A two-electron InSb quantum dot in a magnetic field

Two electrons move in a continuous plane with ħω₀ = 1 meV of parabolic confinement and a perpendicular field of 0.06 T. InSb is modelled by one band with m* = 0.014, dielectric constant 16.8 and |g*| = 51, taking 1 hartree = 27211.4 meV and μ_B = 0.057884 meV/T as exact. Is the ground state a singlet or a triplet?

Bounds on ε, on energies and on the fields at which levels change order are rounded outwards (lower ones down, upper ones up). Percentages come from the printed bounds.

In meV, ½ħω_c = 0.057884 × 0.06/0.014 = 0.2480743, ħω = √(1² + 0.2480743²) = 1.030311, and the effective hartree is 27211.4 × 0.014/16.8² = 1.349772. So the relative motion is p² + r²/4 + λ/r with λ = √(1.349772/1.030311) = 1.144580. If λ/r raises its lowest level of angular momentum m by ε, the energy is 1.030311(2 + m + ε) − 0.2480743m, less 51 × 0.057884 × 0.06 = 0.177125 for the triplets of odd m. Only m ≥ 0 can win.

In the free state, Bazley gives ε ≥ min(λ/⟨r⟩, 2), and first order ε ≤ λ⟨r⟩/(2m + 1). The tangent 1/r ≥ 3/2a − r²/2a³ leaves an oscillator.
m | ⟨r⟩ | Bazley | a | tangent | first order
0 | √(π/2) | 0.913 | 1.7 | 1.0099 + 1(√0.5341 − 1), so 0.740 | 1.435
1 | (3/2)√(π/2) | 0.608 | 2.1 | 0.8176 + 2(√0.7528 − 1), so 0.552 | 0.718
2 | (15/8)√(π/2) | 0.487 | 2.5 | 0.6867 + 3(√0.8535 − 1), so 0.458 | 0.538

Now let f be that state times n powers of r. Rayleigh–Ritz gives upper bounds, and the inner projection λ/r ≥ λ|g⟩⟨g|r|g⟩⁻¹⟨g|, on the functions g = (free Hamiltonian − energy)f, gives lower ones.
m | at λ = 0 | simple bounds | n = 8
0 | 2.061 | [3.001, 3.540] | [3.21020, 3.21021]
1 | 2.666 | [3.292, 3.406] | [3.36449, 3.36450]
2 | 3.625 | [4.126, 4.180] | [4.16498, 4.16499]
The tangent at a = 2.9 puts m = 3 above 4.642 even with the Zeeman term, and rises by about 0.73 for each further m. So the ground state is the m = 0 singlet, with the m = 1 triplet 0.15428 to 0.15430 meV higher. Of the listed m, the simple bounds would leave m = 0 and 1 open.

The first five m have these energies at other fields, where a higher m may lie lower.
B (T) | ħω | λ | m = 0 | m = 1 | m = 2 | m = 3 | m = 4
0 | √(1 + 0²) = 1.000 | 1.162 | [3.129, 3.130] | [3.687, 3.688] | [4.531, 4.532] | [5.447, 5.448] | [6.393, 6.394]
0.015 | √(1 + 0.06202²) = 1.002 | 1.161 | [3.134, 3.135] | [3.588, 3.589] | [4.415, 4.416] | [5.227, 5.228] | [6.157, 6.158]
0.03 | √(1 + 0.1240²) = 1.008 | 1.157 | [3.149, 3.150] | [3.501, 3.502] | [4.316, 4.317] | [5.027, 5.028] | [5.945, 5.946]
0.09 | √(1 + 0.3721²) = 1.067 | 1.125 | [3.307, 3.308] | [3.274, 3.275] | [4.073, 4.074] | [4.415, 4.416] | [5.320, 5.321]
0.12 | √(1 + 0.4961²) = 1.116 | 1.100 | [3.438, 3.439] | [3.227, 3.228] | [4.035, 4.036] | [4.212, 4.213] | [5.129, 5.130]
0.18 | √(1 + 0.74422²) = 1.2465 | 1.041 | [3.780, 3.781] | [3.236, 3.237] | [4.092, 4.093] | [3.969, 3.970] | [4.942, 4.943]

These selected pairs of levels provably change order:
m | n | between (T) | width/upper end | time
0 and 1 | 2 | 0.08446 and 0.08472 | 0.31% | 0.25 s
0 and 1 | 3 | 0.08460 and 0.08462 | 0.024% | 0.23 s
1 and 3 | 8 | 0.57433 and 0.57434 | 0.0017% | 0.30 s